Is there a gap in a qubit chain with the move 1011 ↔ 1100?

Each site of an infinite chain has the states |0⟩, |1⟩, and H = Σhᵢ, where hᵢ acts on 4 consecutive sites as P₁ + P₂, with orthogonal projectors on
P₁: |1011⟩ + |1100⟩
P₂: the span of |0110⟩, |1110⟩
Bound Δ, the infimum of the positive spectrum over all finite defects and domain walls between zero-energy states.

All bounds are rounded outwards (lower ones down, upper ones up). The percentage width comes from the printed bounds, as does the percentage after “at least”, which is rounded down.

Up to period 3, the repeating patterns on which no term acts are 0, 1, 01 and 001.

Upper bounds. H maps a finite defect in such patterns only to other shapes and positions of it, and any positive level among these is at least Δ. A search of hundreds of defects for low levels gave these examples:
- …111 0 0101… and …111 011 1010… form a closed class, which stays in place. On it 2H = [[3,1], [1,5]]. Here the lowest level is (4 − √2)/2 ≤ 1.293.
- …111 01 000… cannot move. On it H = 1.
- …000 10 111… and …000 1100 111… form a closed class, which stays in place. On it 2H = [[1,1], [1,3]]. Here the lowest level is (2 − √2)/2 ≤ 0.292894.

On 5 sites, h₁+h₂ splits the strings on which it acts into connected classes:
00110 (and 4 more with this spectrum): 1
01011 01100 (and 2 more with this spectrum): [[1,1], [1,3]]/2, characteristic polynomial 2x² − 4x + 1, eigenvalues (2 − √2)/2, (2 + √2)/2
10111 11001: [[1,1], [1,1]]/2, eigenvalues 0, 1

On 7 sites, h₁+h₂+h₃+h₄ has these classes:
0000110 (and 19 more with this spectrum): 1
0001011 0001100 (and 6 more with this spectrum): [[1,1], [1,3]]/2, characteristic polynomial 2x² − 4x + 1, eigenvalues (2 − √2)/2, (2 + √2)/2
0010110 0011000 (and 10 more with this spectrum): [[3,1], [1,3]]/2, eigenvalues 1, 2
0101011 0101100 0110000 (and 2 more with this spectrum): [[1,1,0], [1,4,1], [0,1,3]]/2, characteristic polynomial 4x³ − 16x² + 17x − 4, eigenvalues 0.329, 1.26, 2.41
0110110 0111000 (and 1 more with this spectrum): [[5,1], [1,3]]/2, characteristic polynomial 2x² − 8x + 7, eigenvalues (4 − √2)/2, (4 + √2)/2
1010111 1011001 1100001: [[1,1,0], [1,4,1], [0,1,1]]/2, characteristic polynomial (2x − 1)(2x² − 5x + 1), eigenvalues (5 − √17)/4, 1/2, (5 + √17)/4
1011011 1011100 1100011 1100100: [[4,1,1,0], [1,4,0,1], [1,0,1,0], [0,1,0,1]]/2, characteristic polynomial (2x² − 4x + 1)(x² − 3x + 1), eigenvalues (2 − √2)/2, (3 − √5)/2, (2 + √2)/2, (3 + √5)/2
1011111 1100111: [[1,1], [1,1]]/2, eigenvalues 0, 1

A short certificate, checked exactly, is M = 0.1{h₁,h₂} + 0.35{h₂,h₃} + 0.38{h₃,h₄} + 0.17{h₄,h₅} + 0.14{h₁,h₃} + 0.4{h₂,h₄} + 0.46{h₃,h₅} + 0.2{h₁,h₄} + 0.8{h₂,h₅} + {h₁,h₅} + ΣᵢΣ_P aᵢ(P) Pᵢ ≥ 0, where h = ΣP:
projector | a₁, a₂, a₃, a₄, a₅ | 1 − Σa
P₁ | 0.05, 0.07, 0.23, 0.28, 0.15 | 0.22
P₂ | 0.1, 0.28, 0.28, 0.1, 0.02 | 0.22
The anticommutators have total weight 1 at each distance up to 4, as in H², and farther terms commute and have products ≥ 0. So the translates of M add up to at most H² − 0.22H, and Δ ≥ 0.22. On the tightest classes of connected states on which a term acts, M is
00001011 00001100 (and 2 more with this spectrum): [[15,32], [32,69]]/200, characteristic polynomial 40000x² − 16800x + 11, eigenvalues 0.000656, 0.419
00010111 00011001 (and 1 more with this spectrum): [[14,33], [33,80]]/100, characteristic polynomial 10000x² − 9400x + 31, eigenvalues (47 − 33√2)/100, (47 + 33√2)/100
00101011 00101100 00110000: [[15,55,23], [55,214,119], [23,119,149]]/200, eigenvalues 0.000771, 0.310, 1.58
00101111 00110011: [[23,58], [58,149]]/200, characteristic polynomial 40000x² − 34400x + 63, eigenvalues 0.00184, 0.858
01011011 01011100 01100011 01100100 (and 1 more with this spectrum): [[320,158,92,40], [158,236,40,97], [92,40,47,0], [40,97,0,47]]/200, eigenvalues 0.00135, 0.103, 0.734, 2.41
01011111 01100111 (and 1 more with this spectrum): [[7,17], [17,47]]/200, characteristic polynomial 1000x² − 270x + 1, eigenvalues (27 − √689)/200, (27 + √689)/200
10101011 10101100 10110000 11000000: [[15,55,23,0], [55,214,126,7], [23,126,188,22], [0,7,22,5]]/200, eigenvalues 0.000166, 0.00970, 0.407, 1.69
10101111 10110011 11000011: [[23,65,7], [65,188,22], [7,22,5]]/200, eigenvalues 0.00154, 0.0130, 1.07
10110111 10111001 11000111 11001001: [[209,126,25,10], [126,213,10,29], [25,10,5,0], [10,29,0,5]]/200, eigenvalues 0.00281, 0.00931, 0.442, 1.71

Lower bounds. Let εₘ be the least nonzero level of m consecutive terms with open ends. Terms more than 3 apart commute, so their products are ≥ 0, and ‖h‖ ≤ 1. Squaring the block and adding its translates, as Knabe did, then gives Δ ≥ (mεₘ − 3²)/(m − 3), which no length below makes positive. More flexibly, a semidefinite program makes Σᵢⱼhᵢhⱼ/(m − |i − j|) − γΣhᵢ/m + Y⊗1 − 1⊗Y ≥ 0 on the block, where Y acts on the excited states of m − 1 terms, within each class of strings that they connect. Over all translates Y cancels and only distant products are missing, so H² ≥ γH and Δ ≥ γ.
m | largest matrix | εₘ ≥ | in the class of | unknowns in Y | γ | seconds
4 | 4 | 0.2192 | 1010111 | 44 | 0.292893 | 0.2
5 | 4 | 0.2192 | 10101111 | – | not run | 0.03
6 | 6 | 0.2192 | 101011111 | – | not run | 0.06
7 | 8 | 0.2192 | 1010111111 | – | not run | 0.1
8 | 9 | 0.2192 | 10101111111 | – | not run | 0.2
9 | 12 | 0.2192 | 101011111111 | – | not run | 0.4

What mattered at m = 4. Each version of that inequality is limited by a worst block state (uncertified), whose products at distance 0, 1, … add up to about the best γ, in units of its energy. With Y = 0 it has 61, 2, 20, 17% of its energy on successive terms, whereas Y forces equal shares.
version | % of its energy in the leading parts of h | products by distance | γ
Y = 0 | P₁: 78, P₂: 22 | 1.000, 0.249, −0.697, −1.769 | none
full | P₁: 50, P₂: 50 | 1.000, −0.707, ≈0, ≈0 | 0.292893

So 0.292893 ≤ Δ ≤ 0.292894, a width of under 0.001% of the upper bound. The level ε₉ ≤ 0.2193, with 19, 62, 19, ≈0, ≈0, ≈0, ≈0, ≈0, ≈0% of its energy on successive terms, lies at least 25% below Δ: the ends put it inside the bulk gap.